Casimir inequalities for a spin-1 Heisenberg strip with two sites, one pentagon and one hexagon per cell

Each cell n ∈ ℤ has spins aₙ and bₙ of length 1 (ħ = 1), and

H = Σₙ [2 aₙ·aₙ₊₁ + aₙ·bₙ₊₁ + bₙ·aₙ₊₂].

Bound the ground-state energy per cell, e, in exact rationals by adding angular momenta.

Bounds and percentage ranges are rounded outwards (lower ends down, upper ends up), but a fraction's decimal after ≈ is rounded to the nearest. The gap and percentages come from the printed bounds.

Averaged over n, let x = ⟨aₙ·aₙ₊₁⟩ and y = ⟨aₙ·bₙ₊₁ + bₙ·aₙ₊₂⟩/2, so that e = 2x + 2y. A block here is two groups of spins, with one coupling inside each and one between them. The pairs in a group of total length A add up to [A(A + 1) − Σs(s + 1)]/2, and groups of lengths A ≥ B have a scalar product in [−B(A + 1), AB]. A block's lowest level, averaged over its images under the lattice's symmetries, is a linear inequality on the means, and a linear program combines these.

Single bonds give x ≥ −2 and y ≥ −2, so e ≥ −4 − 4 = −8.

Blocks of three spins:
- a₁·(a₂ + b₂) ≥ −1×(2 + 1), so x + y ≥ −3 (the last optimum had −4).
Then e = 2(x + y) ≥ −6. An optimal point is x = −3/2, y = −3/2.

Blocks of four spins:
- a₂·(a₁ + a₃ + b₃) ≥ −1×(3 + 1), so 2x + y ≥ −4 (was −9/2).
- a₃·(b₁ + a₂ + b₄) ≥ −1×(3 + 1), so x + 2y ≥ −4 (was −9/2).
Then e = (2/3)(2x + y) + (2/3)(x + 2y) ≥ −8/3 − 8/3 = −16/3 ≈ −5.3333. An optimal point is x = −4/3, y = −4/3.

Blocks of five spins:
- a₃·(b₁ + a₂ + a₄ + b₄) ≥ −1×(4 + 1), so x + y ≥ −5/2 (was −8/3).
Then e = 2(x + y) ≥ −5. An optimal point is x = −3/2, y = −1. Such blocks of six gain nothing in x and y alone.

Bring in the uncoupled p = ⟨aₙ·bₙ + bₙ·aₙ₊₁⟩/2, q = ⟨aₙ·aₙ₊₂⟩, r = ⟨aₙ·bₙ₊₂ + bₙ·aₙ₊₃⟩/2 and t = ⟨bₙ·bₙ₊₃⟩, which must cancel in the end:
- With b₁ + a₂ + a₄ + b₄ of length 0, 1, 2, 3 or 4, 4 a₃·(b₁ + a₂ + a₄ + b₄) + b₁·a₂ + b₁·a₄ + b₁·b₄ + a₂·a₄ + a₂·b₄ + a₄·b₄ is at least −4, −11, −13, −14 or −14, so 8x + 8y + 2p + q + 2r + t ≥ −14.
- With a₁ + a₂ of length 0, 1 or 2, −b₁·(a₁ + a₂) + a₁·a₂ is at least 0 − 2 = −2, −1 − 1 = −2 or −2 + 1 = −1, so x − 2p ≥ −2.
- With b₁ + a₃ of length 0, 1 or 2, −a₁·(b₁ + a₃) + b₁·a₃ is at least 0 − 2 = −2, −1 − 1 = −2 or −2 + 1 = −1, so y − p − q ≥ −2.
- With b₁ + a₂ and a₄ + b₄ of lengths (0, 0), (0, 1), (0, 2), (1, 0), (1, 1), (1, 2), (2, 0), (2, 1) or (2, 2), −3 (b₁ + a₂)·(a₄ + b₄) + b₁·a₂ + 3 a₄·b₄ is at least −8, −5, 1, −7, −7, −4, −5, −8 or −8, so 4p − 3q − 6r − 3t ≥ −8.
- With b₁ + a₂ of length 0, 1 or 2, −2 b₄·(b₁ + a₂) + b₁·a₂ is at least 0 − 2 = −2, −2 − 1 = −3 or −4 + 1 = −3, so p − 2r − 2t ≥ −3.
- a₁·b₃ ≤ 1×1, so r ≤ 1.
Then e = (23/102)(8x + 8y + 2p + q + 2r + t) + (10/51)(x − 2p) + (10/51)(y − p − q) + (1/102)(4p − 3q − 6r − 3t) + (5/51)(p − 2r − 2t) − (10/51)r ≥ −161/51 − 20/51 − 20/51 − 4/51 − 5/17 − 10/51 = −230/51 ≈ −4.5098. An optimal point is x = −20/17, y = −55/51, p = 7/17, q = 26/51, r = 1, t = 12/17.

All two-group blocks of up to six among seven consecutive spins (ordered a₁, b₁, a₂, …), with 9 unknowns, give e ≥ −4.5059 from 9 inequalities, a separate certificate that is not printed. The uncoupled p, q, r and t were picked with hindsight, by trying subsets of the means in this program's certificate.

From above, take products of blocks in which two groups at full length are coupled to their least total spin. The projection theorem gives the moments, and a bond between blocks has their product. Periods of 1, 2, 3 and 4 cells were searched.
- Single spins, repeated every three cells: point a₁, b₁, a₂ up and b₂, a₃, b₃ down. Then x = (1 − 2×1)/3 = −1/3 and y = −1, so e ≤ −8/3 ≈ −2.6667.
- Pairs: nothing lower was found.
- Up to five spins, repeated every three cells: couple b₂ + a₃ + b₃ (spin 3) with a₂ + a₄ (spin 2) to total spin 1, pointing up, so that, for example, ⟨a₂·b₂⟩ = −4/3, ⟨bᶻ₂⟩ = 2/3 and ⟨aᶻ₂⟩ = −1/2; point b₁ down. Then x = (1/4 − 2×4/3)/3 = −29/36 and y = (−2×1/3 − 2×4/3 − 2×2/3)/6 = −7/9, so e ≤ −19/6 ≈ −3.1667.

Numerically, locally translation-invariant density matrices on 7 spins certify e ≥ −4.291 (0.5 s for the best cluster tried), and a matrix-product state of bond dimension 32 certifies e ≤ −4.074 (2 s). The gap between the rational bounds −4.5059 (from all two-group blocks) and −19/6 is 1.34, about 33% of |e| ≈ 4.074. By the numerical bounds, the rational lower bound's own error is 16 to 33% of that gap.

The matrix-product state has x = −0.9548, y = −1.0823, p = 0.3502, q = 0.0979, r = 0.7779 and t = 0.6394 (uncertified). Its excess over −230/51, which includes its own error, is the sum of each inequality's slack times its multiplier:

inequality | slack | multiplier | product
8x + 8y + 2p + q + 2r + t ≥ −14 | 0.6967 | 23/102 | 0.1571
x − 2p ≥ −2 | 0.3448 | 10/51 | 0.0676
y − p − q ≥ −2 | 0.4696 | 10/51 | 0.0921
4p − 3q − 6r − 3t ≥ −8 | 2.5215 | 1/102 | 0.0247
p − 2r − 2t ≥ −3 | 0.5156 | 5/51 | 0.0505
r ≤ 1 | 0.2221 | 10/51 | 0.0435

These products, from the rounded means, add up to 0.4355.

With coupling J on the y bonds, e = 2x + 2Jy. Keep to coupled pairs. Other blocks then matter too:
- a₂·(a₁ + a₃) ≥ −1×(2 + 1), so x ≥ −3/2.
- b₂·(a₁ + a₄) ≥ −1×(2 + 1), so y ≥ −3/2.

J | optimal x, y | e ≥
0 to 1 | −3/2, −1 | −3 − 2J
1 to 8 | −1, −3/2 | −2 − 3J